Ising triangular-lattice fragment of five spins with a mode that stretches two bonds

With Pauli matrices X, Y, Z, and no cut-off on the quanta, whose energy is the unit,
H = h + a†a + gV(a + a†), g = 0.4,
h = 0.25(X₁ + X₂ + X₃ + X₄ + X₅) − 0.5(Z₁Z₂ + Z₂Z₃ + Z₂Z₅ + Z₃Z₄ + Z₃Z₅ + Z₄Z₅),
V = Z₂Z₃ + Z₄Z₅.
Enclose the lowest energy E.

Bounds are rounded outwards (lower ones down, upper ones up). Gaps come from the printed numbers.

h has the lowest level −3.157. With |A|² = A†A, dropping |a + gV|² leaves h − 0.16V² ≥ −3.7771, where
V² = 2 + 2Z₂Z₃Z₄Z₅.
The bound ignores the commutators
C = [h, V] = −0.5i(Y₂Z₃ + Z₂Y₃ + Y₄Z₅ + Z₄Y₅),
D = [V, C] = −X₂ − X₃ − X₄ − X₅,
C†C = 1 + 0.5(X₂X₃ + X₄X₅) + 0.5(Y₂Z₃Y₄Z₅ + Y₂Z₃Z₄Y₅ + Z₂Y₃Y₄Z₅ + Z₂Y₃Z₄Y₅).

Eigenstates have ⟨[H, Va]⟩ = ⟨(C − V)a − gV²⟩ = 0. Adding cg times this and its adjoint turns the square into |a + g(1 − c)V − gcC|², and leaves h − g²[(1 + c²)V² − c(1 − c)D + c²C†C]. Its lowest level, a lower bound on E for any c, is at least −3.7754 at c = 0.02, −3.7749 at 0.03, −3.7743 at 0.05, −3.7761 at 0.1 and −3.7824 at 0.15 (near the best of eleven values tried, 20 ms in all). For c = 0.05 the operator is
h − 0.1604V² + 0.0076D − 0.0004C†C = −0.3212 + 0.25X₁ + 0.2424(X₂ + X₃ + X₄ + X₅) − 0.5(Z₁Z₂ + Z₂Z₃ + Z₂Z₅ + Z₃Z₄ + Z₃Z₅ + Z₄Z₅) − 0.0002(X₂X₃ + X₄X₅) − 0.0002(Y₂Z₃Y₄Z₅ + Y₂Z₃Z₄Y₅ + Z₂Y₃Y₄Z₅ + Z₂Y₃Z₄Y₅) − 0.3208Z₂Z₃Z₄Z₅.

The adiabatic bound works with the coordinate q = (a + a†)/2 instead. The zero-point energy of an oscillator of frequency κ gives a†a ≥ (1 − κ²)q² − (1 − κ)/2, and what is left can be minimized at each q. The lowest level of h + 0.8qV is concave in q, so it lies above its chords, and its slope is at most 1.6 in size. At q = −1, −0.8, …, 1 it is at least −4.719, −4.404, −4.09, −3.777, −3.466, −3.157, −2.852, −2.554, −2.269, −2.026, −1.984. With κ = 0.3 the worst piece is −3.144 + 1.575q + 0.91q² − 0.35, at q ≈ −0.865, so E ≥ −4.176. A finer and wider grid gives −4.1748 at κ = 0.3, and a coherent state at q = −0.8 gives E ≤ −3.763.

Ritz gives −3.580 with 1 quantum, −3.716 with 2, −3.7643 with 4 and −3.7660943 with 8. From below, E ≥ x if every 32×32 pivot Fₙ = h + n − x − (n + 1)g²VFₙ₊₁⁻¹V is positive, where a completed square shows Fₙ ≥ n/2 for large n. With that and Ritz at 16 quanta, E is in [−3.7660946, −3.7660945] (60 ms). Relative to the shift from h's level (≈ 0.609) the gaps are 1.8% (square), 1.3% (commutator) and 67% (adiabatic).

uncertified means | h | V² | D | C†C
lowest level at c = 0 | −3.15 | 3.90 | 0.64 | 1.03
at c = 0.05 | −3.15 | 3.91 | 0.62 | 1.03
Ritz state, with ⟨a†a⟩ ≈ 0.62 | −3.15 | 3.93 | 0.55 | 1.04

As g varies, with the lower bounds on the left:
g | square | commutator (c) | adiabatic (κ) | E | coherent state
0.1 | −3.196 | −3.195 (0.05) | −3.360 (0.8) | [−3.195, −3.194] | −3.193
0.2 | −3.311 | −3.310 (0.05) | −3.591 (0.6) | [−3.307, −3.306] | −3.305
0.3 | −3.505 | −3.503 (0.05) | −3.858 (0.45) | [−3.497, −3.496] | −3.494
0.4 | −3.778 | −3.775 (0.05) | −4.175 (0.3) | [−3.767, −3.766] | −3.763
0.6 | −4.562 | −4.558 (0.05) | −5.003 (0.15) | [−4.547, −4.546] | −4.544
0.8 | −5.668 | −5.664 (0.03) | −6.127 (0.1) | [−5.653, −5.652] | −5.650